Weighted clusters for the spin-1/2 J–Q model on the Cairo pentagonal lattice with the diagonals of its pentagons, J = (1, 1, 1, 1, 1), Q = 1

Spins 1/2 sit on the infinite Cairo pentagonal lattice with the diagonals of its pentagons. Its 2D cell has six sites (A1, A2, B1 to B4), and B3(0,1) is B3 shifted by (0,1) cells. Each cell's 30 bonds form five symmetry classes:
class 1, J₁ = 1: A1–B1, A1–B2, A1–B3(0,1), A1–B4(1,0), A2–B1(−1,0), A2–B2, A2–B3, A2–B4(0,−1) (making a connected net)
class 2, J₂ = 1: B1–B3, B2–B4 (making dimers)
class 3, J₃ = 1: A1–A2, A1–A2(1,0), A1–A2(0,1), A1–A2(1,1) (diagonals, making a connected net)
class 4, J₄ = 1: B1–B2, B1–B2(1,0), B1–B4(1,0), B1–B4(1,−1), B2–B3, B2–B3(0,1), B3–B4(0,−1), B3–B4(1,−1) (diagonals, making a connected net)
class 5, J₅ = 1: A1–B1(0,1), A1–B2(1,0), A1–B3, A1–B4, A2–B1, A2–B2(0,−1), A2–B3(−1,0), A2–B4 (diagonals, making a connected net)
H = Σ J Sᵢ·Sⱼ − Q Σ R counts each bond once, with Q = 1 and ħ = 1. Each cell has a term R on the rings B1–B2–B3(0,1)–B4(1,0) and B1–B2(1,0)–B3(1,0)–B4(1,−1). On a ring 1–2–3–4, R = Π₁₂Π₃₄ + Π₁₄Π₂₃, with the singlet projector Πᵢⱼ = 1/4 − Sᵢ·Sⱼ. Bound the ground-state energy per site, e.

Bounds are rounded outwards (lower ones down, upper ones up). Gaps and percentages come from the printed numbers.

Let c₁, c₂, c₃, c₄, c₅ be the means of ⟨S·S⟩ over each class and r that of ⟨R⟩ over the rings. Then e = (4/3)c₁ + (1/3)c₂ + (2/3)c₃ + (4/3)c₄ + (4/3)c₅ − (1/3)r. One bond has S·S = −3/4, 1/4 at total spin 0, 1, with levels −0.75, 0.25. R lies between 0 and 3/2. Term by term, e ≥ −5 × 0.75 − (1/3) × 1.5 = −4.2500.

Any state bounds e from above. These repeat a unit along the given cell vectors, perhaps with commuting or disjoint gates on top, so that interval arithmetic can evaluate them on the infinite lattice.
optimized unit | repeated by | e ≤
six unentangled spins | (1,0) (0,1) | −0.5833
one 16-site and one 8-site cluster | (2,−2) (1,1) | −0.7542
one 12-site cluster joined by three 4-site gates | (1,1) (1,−1) | −0.8333

For Anderson's cluster bound, spread one cell's total couplings, 8 for c₁, 2 for c₂, 4 for c₃, 8 for c₄, 8 for c₅ and −2 for r, over the matching terms in a cluster, to make an operator W. Averaged over its symmetry copies, ⟨W⟩ = 6e in the ground state, so e ≥ λ/6 for its lowest eigenvalue λ. The weights can be tuned, and other terms added with weights that cancel over equivalent places, since neither changes that average. These are five of 34 clusters tried with tuned weights, each the best trade-off of bound and simplicity in its size range, except IV, picked as a weaker contrast:
I, a tetrahedron with six of its 15 neighbours: A1, B1, B2, B3, A2, A2(1,0), B4(1,0), B2(1,0), A1(0,−1), B3(0,1)
II, B1 with its nine neighbours and two further sites: B1, B3, A1, A2(1,0), A2, A1(0,−1), B2, B4(1,−1), B2(1,0), B4(1,0), B3(1,0), B3(0,1)
III, a tetrahedron with nine of its 15 neighbours: A1, B1, B2, B3, A2, A2(1,0), B4(1,0), B2(1,0), B4, B3(0,1), A1(0,−1), B4(1,−1), A2(1,1)
IV, A1 with its twelve neighbours: A1, B1, B2, B3(0,1), B4(1,0), B3, B4, B1(0,1), B2(1,0), A2, A2(1,0), A2(0,1), A2(1,1)
V, a tetrahedron with ten of its 15 neighbours: A1, B1, B2, B3, A2, A2(1,0), B4(1,0), B2(1,0), B4, B3(0,1), A1(0,−1), B4(1,−1), A2(0,1), A2(1,1)

The table has certified lower bounds on e, with the number of free weights in brackets. The gap is from a row's best bound to the best trial state's energy, relative to 0.7916, that state's depth below the infinite-temperature energy −1/24.
cluster | sites | bonds by class | equal weights | tuned weights | added pair terms | gap | seconds
I | 10 | 9+2+4+6+6 | −1.4829 | −1.1737 (22) | −1.1617 (32) | 41% | 0.5
II | 12 | 12+2+4+10+6 | −1.3000 | −1.0667 (14) | −1.0555 (20) | 28% | 1
III | 13 | 12+3+5+9+10 | −1.3402 | −1.0562 (34) | −1.0400 (58) | 26% | 14
IV | 13 | 12+4+4+8+12 | −1.3660 | −1.1098 (5) | −1.1041 (6) | 34% | 2
V | 14 | 14+3+6+9+11 | −1.3564 | −1.0399 (38) | −1.0227 (70) | 24% | 20
On V, tuned weights close 61% of the gap from −1.3564 and added pair terms 3.3%. The 12 sites of II beat the 13 of IV by 0.0486.

Number the sites of IV from 1 to 13. Each row's terms share its weight evenly.
for | terms | equal weight | mean in a ground state of that W | tuned weight
c₁ | 1–2, 1–3, 1–4, 1–5 | 8/3 | 0.0002 | 5.6
c₁ | 2–11, 3–10, 4–12, 5–13 | 8/3 | −0.003 | 1.6
c₁ | 6–10, 7–12, 8–13, 9–11 | 8/3 | −0.390 | 0.8
c₂ | 2–6, 3–7, 4–8, 5–9 | 2 | 0.022 | 2
c₃ | 1–10, 1–11, 1–12, 1–13 | 4 | −0.326 | 4
c₄ | 2–3, 2–5, 3–4, 4–5 | 4 | −0.493 | 2.6
c₄ | 2–9, 3–6, 4–7, 5–8 | 4 | −0.042 | 5.4
c₅ | 1–6, 1–7, 1–8, 1–9 | 8/3 | 0.132 | 4.4
c₅ | 2–10, 3–12, 4–13, 5–11 | 8/3 | −0.018 | 2.6
c₅ | 6–11, 7–10, 8–12, 9–13 | 8/3 | −0.414 | 1
r | 2–3–4–5 | −2 | 1.475 | −2
Equal weights let c₅ be −0.414 on 6–11 but 0.132 on the equivalent 1–6. Tuning gives these two terms the weights 0.25 and 1.1, and both means become −0.097 in a mixture of the tuned W's lowest states. For total Sᶻ = 1/2, 3/2, 5/2, 7/2, 9/2, W's lowest levels are −6.6596, −6.6596, −6.6390, −6.6390, −2.2504, and no other sector goes below the least of them. With these rounded weights, interval Cholesky factorization proves W ≥ −6.6596, so e ≥ −1.1100. The table's −1.1098 comes from a separate certificate, with the weights tuned to seven decimals.

That optimum still tells apart operators that the lattice makes equivalent. Added terms equalize the set below.
added terms | mean beforehand | weight
S·S on 2–7, 3–8, 4–9, 5–6 | −0.030 | 0.6
S·S on 6–7, 6–9, 7–8, 8–9 | −0.143 | −0.6
The eleven earlier weights are now 5.7, 1.7, 0.6, 2, 4, 2.5, 5.5, 3.9, 3, 1.1, −2. With this rounding, W ≥ −6.6257, so e ≥ −1.1043, a gain of 0.0057. The table's −1.1041 comes from a separate certificate, with the weights tuned to seven decimals.

The best lower bound is the table's entry for V with added pair terms, whose certificate isn't printed. So −1.0227 ≤ e ≤ −0.8333, which is 0.2500 to 0.4394 below the unentangled state's −0.5833.
uncertified mean | optimum of cluster V | best trial state | difference × coefficient in e
c₁ | −0.0097 | −0.0102 | −0.0007
c₂ | 0.1075 | 0.1753 | 0.0226
c₃ | −0.3242 | −0.2858 | 0.0256
c₄ | −0.3165 | −0.3082 | 0.0111
c₅ | −0.0809 | −0.0314 | 0.0660
r | 0.8986 | 0.7040 | 0.0649
The last column adds up to 0.1895, which differs from cluster V's gap of 0.1894 owing to rounding.

Retuning cluster III, without added terms, at other values of Q gives these bounds, beside some of its uncertified means:
Q | e ≥ | r
0.25 | −0.8318 | 0.83
0.5 | −0.9036 | 0.89
0.75 | −0.9789 | 0.92
1.25 | −1.1347 | 0.95
1.5 | −1.2141 | 0.96
2 | −1.3746 | 0.97
Used as a trial state at another Q, the original ground state has energy e + (−(1/3)r)(Q − 1), which can't be below that row's bound. Since e ≤ −0.8333, Q = 0.25 gives r ≥ (−0.8318 + 0.8333)/0.25 ≥ 0.006.